Combining N-representability conditions on a budget: 9 electrons in 8 orbitals of CH₂=CH···CH₃···N=CH₂ with C1 1.93 Å from C5 and 1.88 Å from N

The reacting complex CH₂=CH···CH₃···N=CH₂, with C1 1.93 Å from C5 and 1.88 Å from N, in a straight line. Its heavy atoms lie in the xy plane. Bond lengths in Å: C5–C6 1.32. We keep 9 electrons in 8 atom-centred combinations of ROHF/6-31G orbitals of the doublet, and freeze the other 30. They are 1 = sp(C5→C6), 2 = sp(C6→C5), 3 = p(C1→C5), 4 = sp(C5→C1), 5 = sp(N), 6 = pz(C5), 7 = pz(C6), 8 = p(N).

H = Σ h_pq E_pq + ½ Σ (pq|rs)(E_pq E_rs − δ_qr E_ps), where E_pq = a_p†a_q + b_p†b_q, and a and b annihilate up and down electrons. Our bounds are for this finite model, defined by these rounded integrals, with h_pq = h_qp, (pq|rs) = (qp|rs) = (rs|pq) and all others zero. Repulsion integrals under 4 were replaced by their mean field. All energies are in millihartree.
h11 = −3216, h22 = −2913, h33 = −2498, h44 = −3060, h55 = −2913, h66 = −2925, h77 = −2511, h88 = −2491, h12 = −669, h13 = −26, h14 = −109, h15 = 1, h18 = 3, h23 = −31, h24 = −15, h25 = −4, h28 = −5, h34 = −190, h35 = 93, h38 = −128, h45 = −1, h48 = −36, h58 = 110, h67 = −102
(11|11) = 846, (11|22) = 554, (11|33) = 282, (11|44) = 607, (11|55) = 137, (11|66) = 626, (11|77) = 405, (11|88) = 137, (22|22) = 833, (22|33) = 219, (22|44) = 384, (22|55) = 123, (22|66) = 407, (22|77) = 615, (22|88) = 121, (33|33) = 680, (33|44) = 373, (33|55) = 281, (33|66) = 290, (33|77) = 194, (33|88) = 281, (44|44) = 706, (44|55) = 158, (44|66) = 571, (44|77) = 305, (44|88) = 159, (55|55) = 787, (55|66) = 141, (55|77) = 117, (55|88) = 614, (66|66) = 615, (66|77) = 331, (66|88) = 142, (77|77) = 604, (77|88) = 114, (88|88) = 630
(12|12) = 15, (14|14) = 56, (16|16) = 78, (24|24) = 10, (27|27) = 74, (34|34) = 10, (35|35) = 4, (46|46) = 58, (58|58) = 89, (67|67) = 6
(11|12) = 25, (11|13) = 14, (11|14) = 4, (11|18) = 4, (11|34) = −11, (11|35) = 9, (11|45) = −5, (11|48) = 8, (11|58) = −11, (11|67) = −10, (22|12) = 24, (22|13) = 9, (22|23) = −6, (22|24) = −45, (22|35) = 6, (22|58) = −8, (22|67) = −10, (33|13) = −11, (33|14) = 15, (33|24) = 16, (33|34) = −13, (33|35) = 23, (33|58) = −43, (33|67) = −4, (44|12) = −4, (44|14) = 22, (44|24) = 28, (44|34) = 6, (44|35) = 14, (44|45) = −5, (44|48) = 10, (44|58) = −15, (44|67) = −18, (55|13) = −4, (55|14) = 5, (55|24) = 4, (55|34) = −10, (55|35) = −10, (55|38) = −9, (55|45) = −6, (55|48) = 9, (55|58) = −8, (66|12) = 4, (66|13) = 8, (66|14) = 4, (66|24) = 13, (66|35) = 9, (66|45) = −4, (66|48) = 8, (66|58) = −12, (66|67) = −14, (77|13) = 6, (77|14) = 6, (77|23) = −4, (77|24) = −30, (77|35) = 4, (77|58) = −7, (77|67) = −13, (88|13) = −4, (88|14) = 4, (88|24) = 5, (88|34) = −10, (88|35) = −9, (88|38) = −9, (88|45) = −4, (88|48) = 8, (88|58) = −22
(12|24) = −4, (12|67) = 6, (13|14) = −4, (16|17) = 6, (16|26) = 6, (16|27) = 24, (16|46) = 32, (16|47) = −4, (17|27) = 5, (26|27) = 6, (26|46) = 5, (27|46) = 7, (27|47) = −6, (38|58) = −6, (46|47) = −5

What is the best lower bound on the energy E of the lowest doublet that we can find, if the conditions that we add to P, Q and G may cost 4000 in all? The variational 2-RDM (two-electron reduced density matrix) lower bound, or bootstrap, is a semidefinite program. Its unknowns are the one- and two-body moments (expectation values), and it minimizes ⟨H⟩ under conditions that the true state meets. The moments that it finds, the minimizer, need not be those of any state. They can be taken real, and averaged over spin rotations and the changes of orbitals' signs that leave H unchanged. For an open shell, averaging over rotations makes the program smaller but the bound weaker. We start with the sum rules ⟨N⟩ = 9, ⟨E_pq N⟩ = 9⟨E_pq⟩ and ⟨S²⟩ = ¾, and with ⟨O†O⟩ ≥ 0 for every O that removes two electrons (the P condition), adds two (Q) or moves one (G).

For orbital 1, say, α1 = a1†a1, β1 = b1†b1, α1′ = 1 − α1, and S1 is its spin. A configuration lists the number of electrons in each orbital. The upper bound comes from a trial state, here the lowest doublet eigenvector, at −16417.682. Its main configurations, with their weights rounded down, are 11112111 21.1%, 02112111 8.4%, 20112111 8.3%, 11022111 6.7%, 11112021 5.1%, 11112201 4.3%. Numbers are computed in floating point unless they are called proved. Proved bounds are rounded outwards. Unproved energies and gains can be off by 1 in their last digit, as we round them so that they add up. Working uses the printed numbers, an expectation value given without working uses the unrounded moments, and a 0 may be a small number rounded.

P, Q and G give −16429.940, which leaves a gap of 12.258. We show a few of the moments, rounded, in units of 10⁻⁴. We mostly pick ones that differ a lot from the trial state's, or that a test below depends on.
moment | meaning | trial state | minimizer
S1·S7 | spin correlation of sp(C5→C6) and pz(C6) | −233 | −327
S3·S4 | spin correlation of p(C1→C5) and sp(C5→C1) | −3749 | −3825
S3·S8 | spin correlation of p(C1→C5) and p(N) | −1493 | −1858
S4·S6 | spin correlation of sp(C5→C1) and pz(C5) | 375 | 533
S6·S8 | spin correlation of pz(C5) and p(N) | 203 | 284
S7·S8 | spin correlation of pz(C6) and p(N) | −197 | 10
E83 | an electron from p(C1→C5) to p(N) | 4031 | 4243
Against the trial state, the minimizer changes the terms of H that move no electrons by −15.39. Among the others, it saves most on moving an electron from p(C1→C5) to p(N) (−6.46).

Erdahl's T1 condition is ⟨O†O + OO†⟩ ≥ 0 for any sum O of products of three annihilators. The three-body terms cancel. T2 is like T1, but for products of a creator followed by two annihilators. The negative eigenvalues of the whole T1 matrix, over spin orbitals, add up to −3207 in those units, with most weight on products of the orbitals 348 (15%), 678 (11%), 467 (6%) and 346 (3%). Those of T2 add up to −12314, led by 3†34 (3%), 3†38 (3%), 8†34 (3%) and 8†67 (3%).

To find the numbered tests, we scan thousands of simple inequalities at the minimizer, and pick a few that it breaks, favouring short ones with a large estimated gain.

(1) This tests the spins and occupations of pz(C5), pz(C6) and p(N) with the T2 operators u = a8†a6a7, v = b8†a6b7 and w = b8†b6a7, writing (u,v) for ⟨u†v + vu†⟩.
(u,u) = ⟨α6α7α8′ + α6′α7′α8⟩ = ⟨α8 + α6α7 − α6α8 − α7α8⟩ = 5236 + 42 − 2627 − 2689 = −38, which is already impossible
(v,v) = ⟨α6β7β8′ + α6′β7′β8⟩ = ⟨β8 + α6β7 − α6β8 − β7β8⟩ = 5236 + 3370 − 2438 − 2689 = 3479
(w,w) = ⟨β6α7β8′ + β6′α7′β8⟩ = ⟨β8 + β6α7 − β6β8 − α7β8⟩ = 5236 + 3370 − 2627 − 2683 = 3296
(u,v) = ⟨a7†b8†b7a8⟩ = −6
(u,w) = ⟨a6†b8†b6a8⟩ = −189
(v,w) = ⟨−a6†b7†b6a7⟩ = −3327
For O = 2u + v + w, (O,O) = 4(−38) + 3479 + 3296 + 4(−6) + 4(−189) + 2(−3327) = −811, which is impossible. The trial state gives 139.

(2) X = α3 + α4 + α8 − α5′ − 1 takes integer values, so X(X − 1) ≥ 0.
⟨½X(X − 1)⟩ = ⟨1 − α3 − α4 + 2 α5′ − α8 + α3α4 − α3α5′ + α3α8 − α4α5′ + α4α8 − α5′α8⟩ = 10000 − 4508 − 5543 + 2(258) − 5236 + 571 − 254 + 1554 − 209 + 3175 − 189 = −123, which is impossible. The trial state gives 8.5.

(3) X = α1 + α2 + α6 + α7 + β8 − 2 takes integer values, so X(X − 1) ≥ 0.
⟨½X(X − 1)⟩ = ⟨3 − 2 α1 − 2 α2 − 2 α6 − 2 α7 − 2 β8 + α1α2 + α1α6 + α1α7 + α1β8 + α2α6 + α2α7 + α2β8 + α6α7 + α6β8 + α7β8⟩ = 30000 − 2(4984) − 2(5012) − 2(4800) − 2(5175) − 2(5236) + 9 + 2338 + 2617 + 2625 + 2450 + 2538 + 2614 + 42 + 2438 + 2683 = −60, which is impossible. The trial state gives 21.1. Mixing in 60/81.1 ≈ 74% of the trial state would repair it, so alone it can close at most that much of the gap.

(4) Let T = S6 + S7, the spin of pz(C5) and pz(C6), and R = S − T. They must couple to spin ½, so T·S = ½(S² + T² − R²) is 0 if T² = 0, and otherwise has these ranges: T² = ¾, −¼ to ¾; T² = 2, −½ to 1. So T² − T·S ≥ 0.
⟨T·R⟩ = ⟨S1·S6 + S2·S6 + S3·S6 + S4·S6 + S5·S6 + S6·S8 + S1·S7 + S2·S7 + S3·S7 + S4·S7 + S5·S7 + S7·S8⟩ = 283 + (−321) + (−263) + 533 + (−24) + 284 + (−327) + 288 + 237 + (−466) + 28 + 10 = 262
With T·S = T² + T·R, ⟨T² − T·S⟩ = ⟨−T·R⟩ = −262, which is impossible. The trial state gives 107.

Three sets in braces give the orbitals for each of O's three factors. Doublet or quartet limits O to that spin. We can ask that a few orbitals have a positive reduced density matrix, with only the electron numbers and spins that the other orbitals can complete. Its higher moments are new unknowns, shared with any other condition on those orbitals.
A condition's cost is its number of Lagrange multipliers: one for an equation or inequality, and r(r + 1)/2 for each spin block with r rows, which makes 6304 for P, Q and G. Its least eigenvalue is that of its matrix at the current minimizer, in the moments' units, with a row for each distinct product of operators. Its gain is the rise in the bound when we add it and solve again. A density matrix has a row for each allowed state. Higher moments are chosen to make the least eigenvalue as large as possible, even where kept conditions share them.
These are the candidates, each tried on its own. Some come from the tests. The others are of types drawn at random, with any orbitals picked from many choices for a large estimated gain, at this minimizer or at the one with another candidate added.
condition | cost | least eigenvalue | gain
(a) (3) alone | 1 | – | 0.309
(b) density matrix of {6,7,8} | 105 | −15 | 0.394
(c) doublet T2 on {1,2,3,4,5,8}†{6,7}{6,7} | 300 | −174 | 1.190
(d) density matrices of {1,2,4}, {1,2,6}, {1,2,7} and {4,6,7} | 420 | −6.8 | 1.539
(e) density matrix of {3,4,5,8} | 944 | −2.5 | 3.001
(f) density matrix of {3,4,7,8} | 944 | −2.7 | 1.817
(g) T2 on {3,4,5,8}†{3,4}{3,5,8} | 1200 | −150 | 1.846
(h) doublet T1 on {3,6}{3,4,7}{1,3,5,6,7,8} | 1225 | −189 | 1.722

Do the gains add? We try some pairs.
conditions | cost | sum of their gains | gain together
(a) and (b) | 106 | 0.703 | 0.413
(a) and (c) | 301 | 1.499 | 1.194
(a) and (f) | 945 | 2.126 | 1.878
(a) and (h) | 1226 | 2.031 | 1.724
(b) and (c) | 405 | 1.584 | 1.193
(b) and (f) | 1049 | 2.211 | 1.895
(b) and (g) | 1305 | 2.240 | 1.900
(c) and (f) | 1244 | 3.007 | 2.651
(c) and (g) | 1500 | 3.036 | 2.451
(d) and (e) | 1364 | 4.540 | 4.278
(e) and (f) | 1888 | 4.818 | 4.284
(e) and (g) | 2144 | 4.847 | 3.001
Of these pairs, (e) and (g) overlap most, by 1.846. No pair gains much more than its parts.

These are all the combinations that fit the budget and leave no room for another candidate.
conditions | cost | sum of their gains | gain together
(a), (b), (c), (d), (e), (f) and (g) | 3914 | 10.096 | 5.947
(a), (b), (c), (d), (e), (f) and (h) | 3939 | 9.972 | 6.052
(a), (b), (c), (d), (g) and (h) | 3251 | 7.000 | 3.858
(a), (b), (c), (e), (g) and (h) | 3775 | 8.462 | 3.813
(a), (b), (c), (f), (g) and (h) | 3775 | 7.278 | 3.752
(a), (b), (d), (e), (g) and (h) | 3895 | 8.811 | 4.642
(a), (b), (d), (f), (g) and (h) | 3895 | 7.627 | 4.428
We keep (a), (b), (c), (d), (e), (f) and (h). Adding up the separate gains would have chosen (a), (b), (c), (d), (e), (f) and (g), and lost 0.105.

The gap is now 6.206. What is still wrong with the minimizer?
moment | meaning | trial state | minimizer
S1·S2 | spin correlation of sp(C5→C6) and sp(C6→C5) | −4085 | −4121
S2·S4 | spin correlation of sp(C6→C5) and sp(C5→C1) | −102 | −211
S6·S8 | spin correlation of pz(C5) and p(N) | 203 | 346
S7·S8 | spin correlation of pz(C6) and p(N) | −197 | −353
E83 | an electron from p(C1→C5) to p(N) | 4031 | 4140
Against the trial state, the minimizer changes the terms of H that move no electrons by −6.98. Among the others, it saves most on moving an electron from p(C1→C5) to p(N) (−3.33), then an electron from sp(C5→C6) to sp(C5→C1) (−1.24).

The negative eigenvalues of T1 add up to −1199, led by 128 (6%), 126 (6%), 124 (6%) and 127 (5%). Those of T2 add up to −4930, led by 6†67 (2%), 3†12 (2%), 4†12 (2%) and 7†67 (2%).

(5) X = α1 + α2 + α4 + α6 + α7 − 2 takes integer values, so X(X − 1) ≥ 0.
⟨½X(X − 1)⟩ = ⟨3 − 2 α1 − 2 α2 − 2 α4 − 2 α6 − 2 α7 + α1α2 + α1α4 + α1α6 + α1α7 + α2α4 + α2α6 + α2α7 + α4α6 + α4α7 + α6α7⟩ = −8, which is impossible. The trial state gives 3.

(6) This tests the amplitude for moving two electrons from sp(C5→C6) and sp(C6→C5) to pz(C5) and pz(C6) with the T2 operators u = b6†a1a2, v = b2†a2a7 and w = b6†a1a8.
(u,u) = ⟨α1α2β6′ + α1′α2′β6⟩ = ⟨β6 + α1α2 − α1β6 − α2β6⟩ = 4825 + 14 − 2177 − 2655 = 7
(v,v) = ⟨α2β2′α7 + α2′β2α7′⟩ = ⟨β2 − α2β2 + α2α7 − β2α7⟩ = 5011 − 2245 + 2518 − 2358 = 2926
(w,w) = ⟨α1β6′α8 + α1′β6α8′⟩ = ⟨β6 − α1β6 + α1α8 − β6α8⟩ = 4825 − 2177 + 2618 − 2435 = 2831
(u,v) = ⟨a7†b6†b2a1⟩ = 129
(u,w) = ⟨a8†a2α1 − a8†a2β6⟩ = 103 − (−9) = 112
(v,w) = 0
For O = 20u − v − w, (O,O) = 400(7) + 2926 + 2831 − 40(129) − 40(112) + 2(0) = −1083, which is impossible. The trial state gives 3112.

T2′ extends T2 by letting each of its two squares add its own single annihilators, on any of the same orbitals, to O.
Leaving out each addition in turn would lose 0.000, 0.000, 0.113, 0.720, 1.950, 1.322 and 0.105. So the density matrix of {6,7,8}, for one, could now be dropped. For comparison, P, Q and G would leave 3.979 with all of T1 at a cost of 15792, or 0.502 with all of T2′ at a cost of 164856.

For the member of the multiplet with Sz = S, which S₊ annihilates, instead of the average over rotations, P, Q and G alone would cost 18200 and leave an energy gap of 7.258.

For the conditions that we kept, the Lagrange multipliers write H as a constant plus terms with nonnegative expectation values (a sum-of-squares certificate, too long to print). Rounding them and the trial state, checking in exact arithmetic and rounding the result outwards proves −16423.889 ≤ E ≤ −16417.682.
Evaluating the certificate in the trial state shows where the remaining gap is, rounded so as to add up: 0.489 in P, 0.749 in Q, 3.536 in G, 0.008 in the density matrix of {6,7,8}, 0.188 in doublet T2 on {1,2,3,4,5,8}†{6,7}{6,7}, 0.603 in the density matrices of {1,2,4}, {1,2,6}, {1,2,7} and {4,6,7}, 0.168 in the density matrix of {3,4,5,8}, 0.277 in the density matrix of {3,4,7,8} and 0.188 in doublet T1 on {3,6}{3,4,7}{1,3,5,6,7,8}. The other condition has under 0.001.